Relaxation rate of a facilitated spin chain with additive rates

In equilibrium the sites of an infinite chain independently hold 0 or 1, with probabilities 1/5 and 4/5. Site i is redrawn at a rate equal to the number of the sets {i + 1} and {i + 2, i + 3} that hold only 1's. Bound the generator's gap Δ.

All bounds are rounded outwards (lower ones down, upper ones up). The percentage width comes from the printed bounds, as does the percentage after “at least”, which is rounded down.

Minus the generator is H = Σhᵢ, where hᵢ = g(1 − average over site i), and the rate g depends on the context, which is written with a dot for that site. A site with 111 on its right is always mobile, so that string can spread to free any site, and only constants are invariant.

On 2 free sites (in parentheses) between fixed ones, the nonzero blocks of H are
(00,01,10,11)011 (and 2 more with this spectrum): [[4,−4,0,0], [−1,5,0,−4], [0,0,4,−4], [0,−1,−1,2]]/5, characteristic polynomial x(x − 1)(5x² − 10x + 4), eigenvalues 0, (5 − √5)/5, 1, (5 + √5)/5
(00,01,10,11)110: [[8,−4,−4,0], [−1,9,0,−8], [−1,0,5,−4], [0,−2,−1,3]]/5, characteristic polynomial x(x − 1)(5x² − 20x + 19), eigenvalues 0, 1, (10 − √5)/5, (10 + √5)/5
(00,01,10,11)111: [[12,−8,−4,0], [−2,10,0,−8], [−1,0,9,−8], [0,−2,−2,4]]/5, characteristic polynomial x(x − 2)(5x² − 25x + 28), eigenvalues 0, (25 − √65)/10, 2, (25 + √65)/10
(01,11)000 (and 2 more with this spectrum): [[4,−4], [−1,1]]/5, eigenvalues 0, 1

On 3 free sites, the slowest blocks of H are
(000,001,010,011,100,101,110,111)011: [[4,−4,0,0,0,0,0,0], [−1,5,0,−4,0,0,0,0], [0,0,8,−4,0,0,−4,0], [0,−1,−1,6,0,0,0,−4], [0,0,0,0,4,−4,0,0], [0,0,0,0,−1,5,0,−4], [0,0,−1,0,0,0,5,−4], [0,0,0,−1,0,−1,−1,3]]/5, characteristic polynomial x(x − 1)²(5x² − 10x + 4)(25x³ − 100x² + 115x − 32), eigenvalues 0, 0.409, (5 − √5)/5, 1 (×2), (5 + √5)/5, …
(000,001,010,011,100,101,110,111)100 (and 1 more with this spectrum): [[4,−4,0,0,0,0,0,0], [−1,9,0,−4,0,−4,0,0], [0,0,8,−4,0,0,−4,0], [0,−1,−1,10,0,0,0,−8], [0,0,0,0,4,−4,0,0], [0,−1,0,0,−1,6,0,−4], [0,0,−1,0,0,0,5,−4], [0,0,0,−2,0,−1,−1,4]]/5, characteristic polynomial x(x − 1)(x − 2)(5x² − 10x + 4)(25x³ − 125x² + 180x − 72), eigenvalues 0, (5 − √5)/5, 0.670, 1, (5 + √5)/5, …

A short certificate, checked exactly, is M = 0.2{h₁,h₂} + 0.3{h₂,h₃} + 0.5{h₃,h₄} + 0.5{h₁,h₃} + 0.5{h₂,h₄} + {h₁,h₄} + ΣᵢΣ_P aᵢ(P) g(P) Pᵢ ≥ 0, where h = Σg(P) P, with one projector P for each context:
context | g | a₁, a₂, a₃, a₄ | g − Σa
·011 | 1 | 0.5, 0.3, −0.45, 0.16 | 0.49
·100 | 1 | 0.01, 0.1, 0.15, 0.25 | 0.49
·101 | 1 | −0.4, 0.27, 0.4, 0.24 | 0.49
·110 | 1 | 0.1, 0.13, 0.21, 0.07 | 0.49
·111 | 2 | 0.6, 0.15, 0.55, 0.21 | 0.49
The anticommutators have total weight 1 at each distance up to 3, as in H², and farther terms commute and have products ≥ 0. So the translates of M add up to at most H² − 0.49H, and Δ ≥ 0.49.

Upper bounds. A test function Σₓe^(ikx)uₓ gives Δ ≤ f/S, its Dirichlet form over its variance, per site. Below, [w] is 1 where the string w occurs and 0 elsewhere. For u = [000000] at k = 0, f sums probability × rate × |change|² over one direction of each move that contributes: 00000(1→0)011 0.0000328 × 1/5 × 4; 00000(1→0)10 16/390625 × 1/5 × 1; 00000(1→0)110 0.0000328 × 1/5 × 1; 00000(1→0)111 0.000131 × 2/5 × 1; 10000(1→0)011 0.000131 × 1/5 × 1. S is the Fourier sum of the covariances at all distances, and both come from unrounded values. The best few distinct bounds from each length of string, with k the best multiple of π/2 or π/3 for each u:
u | mean | covariance at distance 0, 1, … | k | S | f | Δ ≤
[0] | 1/5 | 4/25 | 0 | 4/25 | 144/625 | 36/25
[00] | 1/25 | 24/625, 4/625 | 0 | 32/625 | 0.074752 | 73/50
[10] | 4/25 | 84/625, −16/625 | π | 116/625 | 3712/15625 | 32/25
[000] | 1/125 | 124/15625, 24/15625, 4/15625 | 0 | 36/3125 | 1168/78125 | 292/225
[110] | 16/125 | 0.112, −256/15625, −256/15625 | 2π/3 | 0.1444 | 0.2189 | 1.52
[0000] | 1/625 | 0.00160, 0.000317, 24/390625, 4/390625 | 0 | 928/390625 | 1168/390625 | 73/58
[00000] | 1/3125 | 0.000320, 0.0000639, 0.0000127, 2.46×10⁻⁶, … | 0 | 0.000479 | 0.000598 | 1.25
[000000] | 1/15625 | 0.0000640, 0.0000128, 2.56×10⁻⁶, 5.08×10⁻⁷, … | 0 | 0.00009594 | 0.0001196 | 1.25
Optimizing u on 2, 3, 7, 9 sites (2, 4, 64, 256 parameters, 0.4 s) gives Δ ≤ 32/25, 1.11, 0.830, 0.789.

Lower bounds. Let εₘ be the least nonzero level of m consecutive terms with the worst fixed boundary. Terms more than 3 apart commute, so their products are ≥ 0, and ‖h‖ ≤ 2. Squaring the block and adding its translates, as Knabe did, then gives Δ ≥ (mεₘ − 3² × 2)/(m − 3), which no length below makes positive. More flexibly, a semidefinite program makes Σᵢⱼhᵢhⱼ/(m − |i − j|) − γΣhᵢ/m + Y⊗1 − 1⊗Y ≥ 0 on the block, where Y acts on the excited states of m − 1 terms, within each class of strings that they connect. Over all translates Y cancels and only distant products are missing, so H² ≥ γH and Δ ≥ γ.
m | largest matrix | εₘ ≥ | that boundary | unknowns in Y | γ | seconds
4 | 16 | 0.4086 | …011 | 161 | 0.552 | 0.1
5 | 32 | 0.4086 | …011 | 705 | 0.552 | 0.3
6 | 64 | 0.4086 | …011 | 2945 | 0.552 | 5
7 | 128 | 0.4086 | …011 | – | not run | 0.07
8 | 256 | 0.4086 | …011 | – | not run | 0.2

What mattered at m = 5. Each version of that inequality is limited by a worst block state (uncertified), whose products at distance 0, 1, … add up to about the best γ, in units of its energy. With Y = 0 it has 4, 11, 11, 53, 21% of its energy on successive terms, whereas Y forces equal shares.
version | % of its energy in the leading contexts | products by distance | γ
Y = 0 | ·101: 54, ·011: 32, ·110: 9, ·100: 3, the rest: 2 | 1.019, −0.432, −0.355, −0.024, 0.003 | 0.211
no products beyond distance 3 | ·100: 50, ·110: 50 | 1.000, −0.447, ≈0, ≈0 | 0.552
full | ·100: 50, ·110: 50 | 1.000, −0.447, ≈0, ≈0, ≈0 | 0.552

So 0.552 ≤ Δ ≤ 0.789, a width of 30% of the upper bound. The level ε₈ ≤ 0.4087, with ≈0, ≈0, ≈0, ≈0, ≈0, 24, 52, 24% of its energy on successive terms, lies at least 25% below Δ: the ends put it inside the bulk gap.